A waveguide of width 3 with one bulge

x | 0 | 6 | 10 | 12 | 14 | 16
ceiling | 3 | 6 | 4 | 1 | 1 | 3
floor | 0 | 0 | 0 | 0 | 0 | 0

Two hard walls run straight between these heights, and level beyond them. Bound the eigenvalues λₙ of −∇² below the continuum.

Bounds are rounded outwards (lower ones down, upper ones up), and all levels with the potential V are rounded down. Gaps and percentages come from the printed numbers, and those over 300% keep two significant digits.

The continuum's edge is π²/9 = 1.096623. A cross-section of width w costs at least V = π²/w², so the lowest level of −f″ + Vf is a lower bound. Trial states f(x) times the local transverse ground state instead see W = V + (π²(a² + ab + b²)/3 + (a − b)²/4)/w², where a and b are the floor's and ceiling's slopes. So every level of −f″ + Wf is an upper bound (Born–Huang).

x | w | a, b | Ww²
0 to 6 | 3 to 6 | 0, 1/2 | 13π²/12 + 1/16 = 10.75
6 to 10 | 6 to 4 | 0, −1/2 | 13π²/12 + 1/16 = 10.75
10 to 12 | 4 to 1 | 0, −3/2 | 7π²/4 + 9/16 = 17.83
12 to 14 | 1 | 0, 0 | π² = 9.870
14 to 16 | 1 to 3 | 0, 1 | 4π²/3 + 1/4 = 13.41

At the energy edge − κ², the solution that decays on the left starts with f′/f = κ. By Sturm, a level lies lower exactly if f has a node or ends with f′/f < −κ. In unit steps, integrate with each step's least V at κ = 0.83, and with its largest W at κ = 0.75. The integration carries unrounded values.

to x | w there | least V | f′/f | largest W | f′/f
1 | 7/2 | 0.806 | 0.682 | 1.195 | 0.800
2 | 4 | 0.617 | 0.536 | 0.878 | 0.645
3 | 9/2 | 0.487 | 0.403 | 0.672 | 0.481
4 | 5 | 0.395 | 0.278 | 0.531 | 0.322
5 | 11/2 | 0.326 | 0.151 | 0.430 | 0.161
6 | 6 | 0.274 | 0.009 | 0.356 | −0.025
7 | 11/2 | 0.274 | −0.129 | 0.356 | −0.221
8 | 5 | 0.326 | −0.245 | 0.430 | −0.426
9 | 9/2 | 0.395 | −0.343 | 0.531 | −0.747
10 | 4 | 0.487 | −0.398 | 0.672 | −2.157
11 | 5/2 | 0.617 | −0.323 | 2.853 | node
12 | 1 | 1.579 | 0.703 | 17.834 | –
13 | 1 | 9.870 | 3.068 | 9.870 | –
14 | 1 | 9.870 | 3.076 | 9.870 | –
15 | 2 | 2.467 | 1.496 | 13.409 | –
16 | 3 | 1.097 | 0.926 | 3.352 | –

The first ends above −0.83 with no node, so no level is below 0.4077. The second has a node, so λ₁ ≤ 0.5342. These and finer steps give these levels, where with V only the first is a bound:

step | levels with V | with W
1 | 0.4144, 0.6958, 0.9901 | 0.5319, 0.8931
1/4 | 0.4389, 0.7406, 1.0448 | 0.4948, 0.8325
1/32 | 0.4470, 0.7551, 1.0613 | 0.4855, 0.8170

Cutting off a lead 1.5 widths down with a Robin wall of coefficient κ leaves a tail that costs at least its threshold minus κ². So λₙ is at least the smaller of that and the cut region's n-th level, which finite elements bound by Lehmann–Goerisch. The same functions, with tails that decay at the rate κ, give upper bounds. Binding is the edge minus the upper bound.

n | κ | lower | upper | binding/edge | gap/binding
1 | 0.789 | 0.473885 | 0.473886 | 56.8% | 0.00016%
2 | 0.5413 | 0.803545 | 0.803547 | 26.7% | 0.00068%
3 | 0.06645 | 1.092201 | 1.092205 | 0.40% | 0.091%

Neumann cuts at x = 0 and 16 leave level 4 at or above 1.449, so exactly three levels lie below the edge. Of the binding energies of the first three, in steps of 1/32, V gives 104%, 117% and 800%, and W gives 98%, 95% and nothing.